Moment bounds for a linear bridge between two t₂g² ions

The cluster has eight orbitals and eight electrons, with model parameters in eV:
- ions A and B: orbitals xz, yz and xy at ε = −2.2, with yz raised by 1; U = 5, J = 0.8
- ligand L: orbitals x and y at ε = 0; no interaction
Each atom has Σ εᵢnᵢ + U Σ nᵢ↑nᵢ↓, plus Kanamori's (U − 5J/2)nᵢnⱼ − 2J Sᵢ·Sⱼ + J(c†ᵢ↑c†ᵢ↓cⱼ↓cⱼ↑ + h.c.) for each pair of its orbitals. The hopping −t Σσ (c†ᵢσ cⱼσ + h.c.) has t = 0.7 for A(xz)–L(x), A(yz)–L(y), B(xz)–L(x) and B(yz)–L(y).

E(S) is this finite model's lowest energy with total spin S, measured from −3.6 eV, the rounded minimum without hopping. Do high-degree operators on single atoms or bilinears between atoms give the better lower bound?

Bounds are rounded outwards (lower ones down, upper ones up, after a tiny safety margin that can shift even round values). Gaps and percentages come from the printed numbers, and those marked ≤ are rounded up.

Writing n(s) for n electrons with spin s, the interacting atoms have these lowest energies at and near their fillings:
- A and B: 1(1/2) at −2.2; 2(0) at −0.2; 2(1) at −1.8; 3(1/2) at 4.119; 3(3/2) at 2.2

Without hopping, a lowest state has 2(1) on A, 4(0) on L and 2(1) on B, at −1.8 − 1.8. With it, numerical eigenvectors give E(0) ≤ −0.56667, E(1) ≤ −0.56438, E(2) ≤ −0.55976, E(3) ≤ 3.6362 and E(4) ≤ 8.0001. For certified lower bounds we minimize ⟨H⟩ over symmetric moments that make ⟨X†Y⟩ positive semidefinite for X and Y in one list for the whole cluster, in a state annihilated by Σnᵢ − 8, by the total Sᶻ − S and S⁺, and by operators that lead to an impossible sector. The list always has 1, c, c† and the bilinears within each atom.

One route adds the bilinears between atoms, which gives the D, Q and G conditions. The other makes each interacting atom's density matrix positive, and adds the spin-½ parts of its cubic operators c†cc and quintic ones c†c†ccc, with adjoints, in which just one orbital, a hopping one, appears an odd number of times. For example, with A's orbitals numbered in order, the commutator of c₁↑ with that atom's energy is −2.2c₁↑ + 5n₁↓c₁↑ + 2.6n₂↑c₁↑ + 3.4n₂↓c₁↑ − 0.8S⁻₂c₁↓ + 0.8c†₁↓c₂↓c₂↑ + 2.6n₃↑c₁↑ + 3.4n₃↓c₁↑ − 0.8S⁻₃c₁↓ + 0.8c†₁↓c₃↓c₃↑. Spin dressing adds Sᶻc↑ + S⁻c↓, with an ion's spin and another atom's hopping electron.

constraints | moments for each S | seconds | E(0) ≥ | E(1) ≥ | E(2) ≥ | gap/|E(0)|
atomic density matrices | 103, 208, 208 | 0.5 | −0.927 | −0.834 | −0.6586 | 64%
those + cubic | 187, 376, 376 | 0.8 | −0.6368 | −0.6185 | −0.5608 | 12%
those + cubic + quintic | 909, 1820, 1820 | 12 | −0.6310 | −0.6139 | −0.56026 | 11%
DQG | 158, 366, 366 | 0.9 | −0.5722 | −0.5709 | −0.56058 | 0.98%
DQG + atomic density matrices | 187, 426, 426 | 1.1 | −0.5720 | −0.5706 | −0.56049 | 0.94%
both routes | 965, 1982, 1982 | 14 | −0.5680 | −0.56537 | −0.55981 | 0.23%
both + spin dressing | 1126, 2345, 2345 | 22 | −0.56758 | −0.56518 | −0.55979 | 0.16%

For the singlet, which hopping takes down to −0.567 eV, the atomic route leaves 12 times the gap that DQG does. The trial states put the triplet 2.29 meV above the singlet, and the table proves at least 1.49 meV. These are some uncertified optimal moments for S = 0, each rounded on its own, where a hop is Σσ (c†c + h.c.).

mean of | first row | with cubic | DQG | last row | trial state, symmetrized
electrons in A(xz) | 1.000 | 1.008 | 1.013 | 1.013 | 1.013
electrons in A(yz) | 0.104 | 0.059 | 0.043 | 0.042 | 0.041
electrons in A(xy) | 1.000 | 1.000 | 1.000 | 1.000 | 1.000
electrons in L(x) | 1.896 | 1.952 | 1.972 | 1.974 | 1.974
electrons in L(y) | 1.896 | 1.915 | 1.916 | 1.917 | 1.918
spin squared on A | 2.182 | 2.069 | 2.034 | 2.034 | 2.034
hop A(xz)–L(x) | 0.627 | 0.321 | 0.239 | 0.233 | 0.231
hop A(yz)–L(y) | 0.627 | 0.566 | 0.554 | 0.551 | 0.550
spin product of A and B | −2.143 | −2.045 | −1.993 | −1.994 | −1.994

Scaling every hopping changes the comparison as follows.

S | factor | E(S) ≤ | with cubic | gap | DQG | gap
0 | 0.25 | −0.03670 | −0.0409 | 11% | −0.03684 | 0.38%
0 | 0.5 | −0.14568 | −0.1625 | 12% | −0.14643 | 0.51%
0 | 2 | −2.0878 | −2.392 | 15% | −2.1266 | 1.9%
0 | 4 | −7.0379 | −8.293 | 18% | −7.177 | 2.0%
1 | 0.25 | −0.03669 | −0.0397 | 8.2% | −0.03698 | 0.79%
1 | 0.5 | −0.1455 | −0.1578 | 8.5% | −0.1469 | 0.96%
1 | 2 | −2.0607 | −2.356 | 14% | −2.0919 | 1.5%
1 | 4 | −6.9118 | −8.230 | 19% | −7.078 | 2.4%
2 | 0.25 | −0.036674 | −0.036679 | ≤0.02% | −0.036684 | ≤0.03%
2 | 0.5 | −0.14521 | −0.14529 | 0.055% | −0.14530 | 0.062%
2 | 2 | −2.0006 | −2.0153 | 0.73% | −2.0055 | 0.24%
2 | 4 | −7.3649 | −7.510 | 2.0% | −7.3786 | 0.19%